Driven two-photon Jaynes–Cummings model: which of two sectors lies lower

A doublet (σz = ±1, σ₊ = σ₋† = |↑⟩⟨↓|) couples to an untruncated oscillator a. In units of a's quantum,
H = a†a + 0.5σz + 0.2(a²σ₊ + a†²σ₋) + 0.25(σ₊ + σ₋).
E₁ is the lowest energy among the states that H connects to |0,↓⟩ (no quanta), and E₂ the same for |1,↓⟩. Enclose E₂ − E₁.

Bounds are rounded outwards (lower ones down, upper ones up), and pivots are rounded down. Gaps come from the printed numbers.

First sector. a²σ₊ annihilates |0,↓⟩, and σ₊ and a†²σ₋ alternately generate |0,↓⟩, |0,↑⟩, |2,↓⟩, |2,↑⟩, |4,↓⟩, …. In this chain d(n) = ⟨n|H|n⟩ and β(n) = ⟨n−1|H|n⟩², counting sites from 0.
|2j,↓⟩: d(2j) = 2j − 0.5, β(2j) = 0.04(2j)(2j−1).
|2j,↑⟩: d(2j+1) = 2j + 0.5, β(2j+1) = 0.0625.
Thus d = −0.5, 0.5, 1.5, 2.5, 3.5, 4.5, 5.5, 6.5, … and β = 0, 0.0625, 0.08, 0.0625, 0.48, 0.0625, 1.2, 0.0625, ….

Second sector. a²σ₊ annihilates |1,↓⟩, and σ₊ and a†²σ₋ alternately generate |1,↓⟩, |1,↑⟩, |3,↓⟩, |3,↑⟩, |5,↓⟩, ….
|2j+1,↓⟩: d(2j) = (2j+1) − 0.5 = 2j + 0.5, β(2j) = 0.04(2j+1)(2j).
|2j+1,↑⟩: d(2j+1) = (2j+1) + 0.5 = 2j + 1.5, β(2j+1) = 0.0625.
Thus d = 0.5, 1.5, 2.5, 3.5, 4.5, 5.5, 6.5, 7.5, … and β = 0, 0.0625, 0.24, 0.0625, 0.8, 0.0625, 1.68, 0.0625, ….

In the first sector, ψ = (20, −5, 1) has Σψ² = 426 and Σdψ² = −200 + 12.5 + 1.5 = −186, and the links subtract 2(100√0.0625 + 5√0.08) ≥ 52.82, so ⟨H⟩ ≤ (−186 − 52.82)/426 ≤ −0.56. For any weight q > 0, a link can lower the energy by at most qψ(n)² + (β/q)ψ(n−1)², by a completed square. So H ≥ diag R, with R(n) = d(n) − q(n) − β(n+1)/q(n+1) and q(0) = 0. In the second sector, q(2j) = 0.625(2j+1) and q(2j+1) = 0.625 give, for n ≥ 1,
R(2j) = 2j + 0.5 − 0.625(2j+1) − 0.1 = 0.75j − 0.225,
R(2j+1) = 2j + 1.5 − 0.625 − 0.064(2j+2) = 1.872j + 0.747.
Beyond site 3, R(n) ≥ R(4) = 1.275 ≥ x = 0.433, so there the pivots of H − x, eliminated inwards by p(n) = d(n) − x − β(n+1)/p(n+1), are at least q(n). From q(4) = 3.125, rounding down:
p(3): 3.067 − 0.8/3.125 → 2.811
p(2): 2.067 − 0.0625/2.811 → 2.044
p(1): 1.067 − 0.24/2.044 → 0.949
p(0): 0.067 − 0.0625/0.949 → 0.001
All are positive, so E₂ ≥ 0.433 > −0.56 ≥ E₁.

Conversely, for E₂, ψ = (20, −5, 1) has Σψ² = 426 and Σdψ² = 200 + 37.5 + 2.5 = 240, and the links subtract 2(100√0.0625 + 5√0.24) ≥ 54.89, so ⟨H⟩ ≤ (240 − 54.89)/426 ≤ 0.435. For E₁, q(2j) = 0.8(2j) and q(2j+1) = 2.5 give
R(2j) = 2j − 0.5 − 0.8(2j) − 0.025 = 0.4j − 0.525,
R(2j+1) = 2j + 0.5 − 2.5 − 0.05(2j+1) = 1.9j − 2.05.
Beyond site 3, R(n) ≥ R(4) = 0.275 ≥ x = −0.563, and from q(4) = 3.2:
p(3): 3.063 − 0.48/3.2 → 2.913
p(2): 2.063 − 0.0625/2.913 → 2.041
p(1): 1.063 − 0.08/2.041 → 1.023
p(0): 0.063 − 0.0625/1.023 → 0.001
Hence 0.993 ≤ E₂ − E₁ ≤ 0.435 + 0.563 = 0.998.

With more digits, and the two gaps' sum relative to the splitting of about 0.995:
last site kept | E₁ | E₂ | both gaps/splitting | decided | time
1 | [−0.5618, −0.5590] | [0.4334, 0.4410] | 0.010 | yes | 6 ms
2 | [−0.561163, −0.561135] | [0.43380, 0.43419] | 4.2e-4 | yes | 5 ms
3 | [−0.5611584, −0.5611572] | [0.4341036, 0.4341106] | 8.2e-6 | yes | 4 ms
So 0.9952608 ≤ E₂ − E₁ ≤ 0.9952690 from the last row, against 1 without the coupling. The last row's upper states have ⟨a†a⟩ ≈ 0.00218 and ⟨σz⟩ ≈ −0.887, against ⟨a†a⟩ ≈ 1.01 and ⟨σz⟩ ≈ −0.871 (uncertified).

With the couplings scaled by λ:
λ | E₂ − E₁
0.25 | [0.999, 1.000]
0.5 | [0.999, 1.000]
0.75 | [0.998, 0.999]
1 | [0.995, 0.996]
1.25 | [0.988, 0.989]
1.5 | [0.977, 0.978]
2 | [0.938, 0.939]